Sharing out the kinetic energy in Be₂He₄H₂¹⁷⁺ as a piece of the simple cubic lattice

Nuclei 1–8, of charges 1, 2, 4, 2, 2, 2, 1, 4, are fixed at (0,1,0), (0,1,1), (1,0,0), (1,1,0), (1,1,1), (1,2,0), (1,2,1) and (2,1,1), in units of 0.6. An electron in ℝ³, at distances r₁, …, r₈ from them, has H = −½Δ − 1/r₁ − 2/r₂ − 4/r₃ − 2/r₄ − 2/r₅ − 2/r₆ − 1/r₇ − 4/r₈ in atomic units. How well do fragments of fewer than 8 nuclei bound its ground energy E from below?

Bounds are rounded outwards (lower ones down, upper ones up). Gaps, and the percentages of them closed, come from the printed bounds.

The point group C₂ makes the sites within {1,7}, {2,6}, {3,8} and {4,5} equivalent. The distances are
site | to 1 | to 2 | to 3 | to 4 | to 5 | to 6 | to 7 | to 8
1 | 0 | 0.6 | 0.849 | 0.6 | 0.849 | 0.849 | 1.04 | 1.34
2 | 0.6 | 0 | 1.04 | 0.849 | 0.6 | 1.04 | 0.849 | 1.2
3 | 0.849 | 1.04 | 0 | 0.6 | 0.849 | 1.2 | 1.34 | 1.04
4 | 0.6 | 0.849 | 0.6 | 0 | 0.6 | 0.6 | 0.849 | 0.849

If H is an average of Hamiltonians with charges on fewer sites, E is at least the average of their ground energies, since H's ground state is a trial state for each of these fragments. If each fragment's weight is shared among its images under C₂, it's enough to match the total charges 2 on {1,7}, 4 on {2,6}, 8 on {3,8} and 4 on {4,5}. Single atoms do best with charge 18 each and the weights 1/9, 2/9, 4/9 and 2/9, which gives E ≥ −162. For more sites, a search with linear programs picks weights, and charges in steps of 1. Beyond pairs it skips some sets of sites, favouring the most spread out. Pairs are certified in spheroidal coordinates, larger fragments by Birman–Schwinger.

With nearest-neighbour pairs:
−½Δ − 6/r₁ − 12/r₂ (sites 0.6 apart) ≥ −82.04, weight 1/3
−½Δ − 12/r₃ − 6/r₄ (sites 0.6 apart) ≥ −82.04, weight 2/3
The charges add up: (1/3)(6) = 2 on {1,7}; (1/3)(12) = 4 on {2,6}; (2/3)(12) = 8 on {3,8}; (2/3)(6) = 4 on {4,5}. So E ≥ −(1/3)(82.04) − (2/3)(82.04) ≥ −82.04.

With all pairs:
−½Δ − 9/r₁ − 9/r₈ (sites 1.34 apart) ≥ −47.23, weight 2/9
−½Δ − 9/r₂ − 9/r₄ (sites 0.849 apart) ≥ −51.39, weight 1/9
−½Δ − 9/r₂ − 9/r₈ (sites 1.2 apart) ≥ −48.03, weight 1/3
−½Δ − 9/r₃ − 9/r₅ (sites 0.849 apart) ≥ −51.39, weight 1/3
The charges add up: (2/9)(9) = 2 on {1,7}; (1/9)(9) + (1/3)(9) = 4 on {2,6}; (2/9)(9) + (1/3)(9) + (1/3)(9) = 8 on {3,8}; (1/9)(9) + (1/3)(9) = 4 on {4,5}. So E ≥ −(2/9)(47.23) − (1/9)(51.39) − (1/3)(48.03) − (1/3)(51.39) ≥ −49.35.

With triples:
−½Δ − 6/r₁ − 6/r₃ − 6/r₅ (sites 0.849, 0.849, 0.849 apart) ≥ −34.06, weight 1/3
−½Δ − 6/r₂ − 6/r₃ − 6/r₈ (sites 1.04, 1.2, 1.04 apart) ≥ −30.07, weight 1/3
−½Δ − 6/r₂ − 6/r₄ − 6/r₈ (sites 0.849, 1.2, 0.849 apart) ≥ −32.84, weight 1/3
The charges add up: (1/3)(6) = 2 on {1,7}; (1/3)(6) + (1/3)(6) = 4 on {2,6}; (1/3)(6) + (1/3)(12) + (1/3)(6) = 8 on {3,8}; (1/3)(6) + (1/3)(6) = 4 on {4,5}. So E ≥ −(1/3)(34.06) − (1/3)(30.07) − (1/3)(32.84) ≥ −32.33.

With quadruples:
−½Δ − 5/r₁ − 5/r₃ − 5/r₅ − 5/r₆ (sites 0.849, 0.849, 0.849, 0.849, 1.2, 0.849 apart) ≥ −32.60, weight 4/15
−½Δ − 5/r₁ − 5/r₃ − 5/r₇ − 5/r₈ (sites 0.849, 1.04, 1.34, 1.34, 1.04, 0.849 apart) ≥ −28.85, weight 1/15
−½Δ − 4/r₂ − 4/r₃ − 4/r₄ − 5/r₈ (sites 1.04, 0.849, 1.2, 0.6, 1.04, 0.849 apart) ≥ −26.94, weight 2/3
The charges add up: (4/15)(5) + (1/15)(10) = 2 on {1,7}; (4/15)(5) + (2/3)(4) = 4 on {2,6}; (4/15)(5) + (1/15)(10) + (2/3)(9) = 8 on {3,8}; (4/15)(5) + (2/3)(4) = 4 on {4,5}. So E ≥ −(4/15)(32.60) − (1/15)(28.85) − (2/3)(26.94) ≥ −28.58.

All 8 nuclei together, with 9 Sturmian shells each, give −26.31 ≤ E ≤ −26.16 in 1.8 s. Gaps are measured from −26.16.
fragments | site sets tried | lower | gap/(−E) | previous gap closed | added time
atoms | 4 | −162 | 519% | – | –
nearest-neighbour pairs | 5 | −82.04 | 214% | 59% | 0.5 s
all pairs | 16 | −49.35 | 89% | 59% | 0.4 s
triples | 16 | −32.33 | 24% | 73% | 12 s
quadruples | 14 | −28.58 | 9.3% | 61% | 26 s

By weight, the chosen pairs are 1.08 apart, against 0.863 over all 28 pairs. Searching again without one pair and its equivalents takes −49.35 to −49.75 for {2,8}, −49.75 for {3,5}, −49.66 for {1,8} and −49.44 for {2,4}. The pair bound lets each fragment choose its own state, with these uncertified moments:
state | ⟨−½Δ⟩ | ⟨1/r⟩ at 1,7 | ⟨1/r⟩ at 2,6 | ⟨1/r⟩ at 3,8 | ⟨1/r⟩ at 4,5
{1,8}, charges 9, 9 | 40.4 | 4.87 | – | 4.87 | –
{2,4}, charges 9, 9 | 39.1 | – | 5.03 | – | 5.03
{2,8}, charges 9, 9 | 40.3 | – | 4.91 | 4.91 | –
{3,5}, charges 9, 9 | 39.1 | – | – | 5.03 | 5.03
all 8 | 5.6 | 1.30 | 1.27 | 1.89 | 2.26
On average they pay 39.8 of kinetic energy for 89.2 of attraction, where the real state pays 5.6 for 31.8.